Two-sided bounds on the three lowest D levels of charges −3, −1, +6 with masses 1, 3, ∞

Particles 1, 2 and 3 have charges −3, −1, +6 and masses 1, 3, ∞, and move in continuous space. With ħ = 1,
H = p₁²/2 + p₂²/6 − 18/r₁ − 6/r₂ + 3/r₁₂,
where r₁ and r₂ are measured from particle 3.
The D sector has L = 2 and even parity. Its continuum starts at E∞ = −162, the 1s energy of the pair (1, 3). Enclose its lowest levels E₁ ≤ E₂ ≤ E₃, relative to the binding energies Bₖ = E∞ − Eₖ.

Bounds and the final ranges are rounded outwards (lower ends down, upper ends up). Gaps, shortfalls and percentages in the text come from the printed numbers, unless stated otherwise.

Dropping the repulsion. Removing the positive term 3/r₁₂ lowers every level and leaves the hydrogenic energies −162/n₁² − 54/n₂², of which those with both particles above 1s lie in the continuum. So E₁ ≥ −168.0000 (1s3d), E₂ ≥ −165.3750 (1s4d), E₃ ≥ −164.1600 (1s5d) and E₄ ≥ −163.5000 (1s6d). Particle 1's orbital is named first. The radial functions begin 1s ∝ exp(−18r₁), 3d ∝ r₂² exp(−6r₂), 4d ∝ r₂²(1 − 1.5r₂) exp(−4.5r₂), 5d ∝ r₂²(1 − 2.4r₂ + 1.23r₂²) exp(−3.6r₂) and 6d ∝ r₂²(1 − 3r₂ + (18/7)r₂² − (9/14)r₂³) exp(−3r₂).

Bazley's projection. Part of the repulsion can be put back: summed over the lowest j of these states, Cauchy–Schwarz gives 1/r₁₂ ≥ Σ |m⟩(D⁻¹)ₘₙ⟨n| with Dₘₙ = ⟨m|r₁₂|n⟩. For 1s3d, 1s4d, 1s5d and 1s6d,
D ≈ [0.590, −0.186, −0.0729, −0.0427; −0.186, 1.17, −0.342, −0.134; −0.0729, −0.342, 1.92, −0.527; −0.0427, −0.134, −0.527, 2.83],
3D⁻¹ ≈ [5.48, 1.03, 0.450, 0.215; 1.03, 2.95, 0.639, 0.274; 0.450, 0.639, 1.80, 0.371; 0.215, 0.274, 0.371, 1.15],
whose diagonal keeps 91%, 88%, 83% and 77% of their mean repulsions 6.00, 3.37, 2.16 and 1.50. Adding such a matrix, unrounded, to the j energies and diagonalizing gives the bounds below, for some of the j tried. States left out keep their energies, and are named in brackets where they set a bound.
j | up to | E₁ ≥ | E₂ ≥ | E₃ ≥ | E₄ ≥
1 | 1s3d | −165.3750 (1s4d) | −164.1600 (1s5d) | −163.5000 (1s6d) | −163.1021 (1s7d)
2 | 1s4d | −164.1600 (1s5d) | −163.5121 | −163.5000 (1s6d) | −163.1021 (1s7d)
3 | 1s5d | −163.5186 | −163.5000 (1s6d) | −163.1021 (1s7d) | −162.8438 (1s8d)
4 | 1s6d | −163.5186 | −163.1021 (1s7d) | −162.8518 | −162.8438 (1s8d)
5 | 1s7d | −163.5186 | −162.8519 | −162.8438 (1s8d) | −162.6667 (1s9d)
6 | 1s8d | −163.5186 | −162.8519 | −162.6667 (1s9d) | −162.5442
7 | 1s9d | −163.5186 | −162.8519 | −162.5442 | −162.5400 (1s10d)
8 | 1s10d | −163.5186 | −162.8519 | −162.5442 | −162.4463 (1s11d)
9 | 1s11d | −163.5186 | −162.8519 | −162.5442 | −162.3775
15 | 1s17d | −163.5186 | −162.8519 | −162.5442 | −162.3775

Temple and Lehmann. Take the bound on E₄, rounded down, as ρ = −162.378. No level lies between E₃ and ρ, so (H − E₃)(H + 162.378) ≥ 0. Any ψ with ⟨H⟩ < −162.378 and variance σ² then gives E₃ ≥ ⟨H⟩ − σ²/(−162.378 − ⟨H⟩). Temple's bound uses the third Rayleigh–Ritz function, and Lehmann's the function that maximizes the right-hand side, among
ψ = [w₂²P(Ω) + w₁w₂P(Ω − 2) + w₁²P(Ω − 4)] exp(−18r₁ − 1.4r₂) + [w₂²P(Ω − 1) + w₁w₂P(Ω − 2)] exp(−14r₁ − 14r₂),
where wⱼ = xⱼ + iyⱼ, and each P(n) is any polynomial of degree n in r₁, r₂, r₁₂ (absent for n < 0). For φ = w₂² exp(−18r₁ − 1.4r₂), with θᵢ the angle at particle i,
Hφ/φ ≈ −162.33 − 4.6/r₂ + 3/r₁₂,
[H, r₁₂]φ/φ ≈ −2/r₁₂ + 18 cos θ₁ + (7/15) cos θ₂ + (2/3)w₁/(w₂r₁₂),
so a factor 1 + 2.25r₁₂ cancels φ's pole at r₁₂ = 0. The table gives the Ritz upper bound, that function's variance, the two lower bounds, and the gap from Lehmann to Ritz.
Ω | terms | Ritz | σ² | Temple | Lehmann | gap/B₃ | seconds
1 | 5 | −135.80 | 3620 | – | – | – | 0.01
2 | 16 | −162.492 | 0.0605 | −163.03 | −162.559 | 0.12 | 0.03
3 | 38 | −162.528 | 0.101 | −163.21 | −162.548 | 0.037 | 0.09
4 | 76 | −162.5387 | 0.0382 | −162.78 | −162.5463 | 0.014 | 0.2
5 | 135 | −162.5400 | 0.00496 | −162.571 | −162.5423 | 0.0043 | 0.8
6 | 220 | −162.54019 | 3.88e-4 | −162.5426 | −162.54066 | 8.7e-4 | 3
Up to Ω = 1 the Ritz value exceeds −162.378, so no lower bound is given. Interval arithmetic certifies −162.54066 ≤ E₃ ≤ −162.54019, and the upper bound gives the scale B₃ ≈ 0.5402.

A certificate of 10 terms:
ψ = (r₂ + 0.00552r₁₂ − 0.973r₂² − 0.00465r₂r₁₂ + 0.206r₂³ + 0.000866r₂²r₁₂) w₂² exp(−18r₁ − 1.4r₂) + (5.9r₂ − 28.8r₁r₂ + 7.83r₁² + 5.54r₂r₁₂) w₂² exp(−14r₁ − 14r₂)
has ⟨H⟩ ≈ −162.45015 and σ² ≈ 0.00702. Subtracting 0.00702/0.07215 gives E₃ ≥ −162.5475, which is 0.014 B₃ short of the upper bound. Refitting without each term in turn, with unrounded coefficients, multiplies the shortfall by 9.4, 1.1, 13, 1.1, 19, 1.1, 1.0, 1.1, 1.0, 1.0. With so few terms the bound is still weaker than Bazley's −162.5442.

Where the slack in E₃ is. By quadrature, each range of the larger distance holds these shares of the Ritz function's probability and variance:
max(r₁, r₂) | probability at Ω = 4 | σ² at Ω = 2 | σ² at Ω = 4
below 0.03 | < 0.1% | < 0.1% | < 0.1%
0.03 to 0.3 | 0.1% | 29.8% | 20.7%
0.3 to 4 | 47.2% | 67.8% | 76.4%
4 to 10 | 52.7% | 2.4% | 2.7%
above 10 | < 0.1% | < 0.1% | 0.2%

Level 2. The lower bound on E₃, rounded down, now serves as ρ = −162.541, with
ψ = [w₂²P(Ω) + w₁w₂P(Ω − 2) + w₁²P(Ω − 4)] exp(−18r₁ − 1.7r₂) + [w₂²P(Ω − 1) + w₁w₂P(Ω − 2)] exp(−14r₁ − 14r₂). Its first term has Hφ/φ ≈ −162.48 − 4.3/r₂ + 3/r₁₂.
Ω | terms | Ritz | σ² | Temple | Lehmann | gap/B₂ | seconds
1 | 5 | −162.77 | 0.0592 | −163.03 | −162.89 | 0.14 | 0.01
2 | 16 | −162.828 | 0.101 | −163.18 | −162.851 | 0.027 | 0.03
3 | 38 | −162.8422 | 0.0492 | −163.01 | −162.8488 | 0.0078 | 0.09
4 | 76 | −162.84399 | 0.00698 | −162.868 | −162.8457 | 0.0020 | 0.2
5 | 135 | −162.84411 | 7.75e-4 | −162.8467 | −162.84474 | 7.5e-4 | 0.8
6 | 220 | −162.844118 | 9.04e-5 | −162.84442 | −162.84428 | 1.9e-4 | 3
At Ω = 2, by the unrounded values, Lehmann gives up about 0.18 in ⟨H⟩ to cut σ² from 0.101 to 0.0219. So −162.84428 ≤ E₂ ≤ −162.844118, and the upper bound gives the scale B₂ ≈ 0.8441.

A certificate of 9 terms:
ψ = (1 − 3.36r₂ + 1.42r₂² + 0.154r₁r₂ − 0.154r₁r₁₂ + 0.000535r₁₂² + 0.0896r₂³ − 0.0749r₁r₂² + 0.0749r₁r₂r₁₂) w₂² exp(−18r₁ − 1.7r₂)
has ⟨H⟩ ≈ −162.65593 and σ² ≈ 0.0223. Subtracting 0.0223/0.11493 gives E₂ ≥ −162.8500, which is 0.0070 B₂ short of the upper bound. Refitted without each term in turn, the shortfall grows by factors of 1.1, 1.6, 1.8, 1.3, 1.3, 1.0, 1.2, 1.3, 1.3.

Uncertified moments of three trial functions for E₂, where a cusp is the mean logarithmic slope of ψ at contact:
function | Ritz, Ω = 2 | Lehmann, Ω = 2 | Ritz, Ω = 6
⟨r₁⟩ | 0.08334 | 0.08333 | 0.08333
⟨r₂⟩ | 2.510 | 3.960 | 2.332
⟨r₁₂⟩ | 2.512 | 3.960 | 2.334
⟨1/r₁₂⟩ | 0.4942 | 0.2688 | 0.5628
cusp in r₁ (Kato's value: −18) | −18.00 | −18.00 | −18.00

Level 1. The lower bound on E₂, rounded down, now serves as ρ = −162.845, with
ψ = [w₂²P(Ω) + w₁w₂P(Ω − 2) + w₁²P(Ω − 4)] exp(−18r₁ − 5.1r₂) + [w₂²P(Ω − 1) + w₁w₂P(Ω − 2)] exp(−14r₁ − 14r₂). Its first term has Hφ/φ ≈ −166.335 − 0.9/r₂ + 3/r₁₂.
Ω | terms | Ritz | σ² | Temple | Lehmann | gap/B₁ | seconds
0 | 1 | −162.7 | 3.51 | – | – | – | 0.01
1 | 5 | −163.37 | 2.74 | −168.6 | −164.13 | 0.51 | 0.01
2 | 16 | −163.479 | 1.29 | −165.6 | −163.547 | 0.045 | 0.03
3 | 38 | −163.4979 | 0.285 | −163.94 | −163.5045 | 0.0044 | 0.06
4 | 76 | −163.50048 | 0.0398 | −163.562 | −163.50112 | 4.3e-4 | 0.2
5 | 135 | −163.500738 | 0.00408 | −163.5070 | −163.500812 | 4.9e-5 | 0.6
6 | 220 | −163.500759 | 3.33e-4 | −163.50127 | −163.500771 | 8.0e-6 | 2
Up to Ω = 0 the Ritz value exceeds −162.845, so no lower bound is given. At Ω = 2, by the unrounded values, Lehmann gives up about 0.026 in ⟨H⟩ to cut σ² from 1.29 to 0.0566. So −163.500771 ≤ E₁ ≤ −163.500759, and the upper bound gives the scale B₁ ≈ 1.501.

A certificate of 8 terms:
ψ = (1 + 2.9r₂ + 0.071r₁₂ − 0.74r₁r₂ + 0.74r₁r₁₂ + 4.5r₂³) w₂² exp(−18r₁ − 5.1r₂) + (−9.5r₂² + 8.3r₂r₁₂) w₂² exp(−14r₁ − 14r₂)
has ⟨H⟩ ≈ −163.4858 and σ² ≈ 0.0255. Subtracting 0.0255/0.6408 gives E₁ ≥ −163.526, which is 0.017 B₁ short of the upper bound. Refitted without each term in turn, the shortfall grows by factors of 6.5, 5.6, 1.6, 1.8, 1.8, 18, 2.1, 2.1. With so few terms the bound is still weaker than Bazley's −163.5186.

What mattered for E₁. With the space at Ω = 4 restricted in one way at a time, the unrounded bounds lie this far from the unrounded Ritz value at Ω = 6, in units of B₁:
restriction | terms | Ritz above | Lehmann below
full space | 76 | 1.9e-4 | 2.4e-4
without exp(−14r₁ − 14r₂) | 46 | 6.7e-4 | 0.0061
no r₁₂ in P | 38 | 4.6e-4 | 0.058
even powers of r₁₂ in P | 50 | 2.2e-4 | 0.014
P linear in r₁₂ | 60 | 1.9e-4 | 0.0029
P quadratic in r₁₂ | 71 | 1.9e-4 | 4.5e-4
only the factor w₂² | 55 | 1.9e-4 | 8.5e-4
exact cusps for each factor and exponential | 52 | 5.2e-4 | 0.0026

Bazley's slack. At j = 15, with an eigenvector of about 0.721 1s4d − 0.680 1s3d − 0.13 1s5d − 0.0013 1s6d + …, the bound E₁ ≥ −163.5186 falls short of the best upper bound by 0.012 B₁. By the unrounded bounds, adding the single state 2p2p recovers 6.6% of the shortfall, 2s3d 0.75%, 2p3p 12%, 3p2p 0.63%, 3d2s 0.0036% and 3s3d 0.074%. These gains needn't add, and these states together recover 18%.

What follows. Far out, particle 2 feels −3/r and has reduced mass 3, so B = 13.5/ν² defines an effective quantum number ν. The last 3 columns show how far each lower bound falls short of the best upper one, divided by that level's scale.
k | Bₖ | ν | no repulsion | Bazley | Lehmann
1 | 1.500759 to 1.500771 | 2.99922 to 2.99925 | 3.0 | 0.012 | 8.0e-6
2 | 0.844118 to 0.844280 | 3.9987 to 3.9992 | 3.0 | 0.0092 | 1.9e-4
3 | 0.54019 to 0.54066 | 4.996 to 5.000 | 3.0 | 0.0074 | 8.7e-4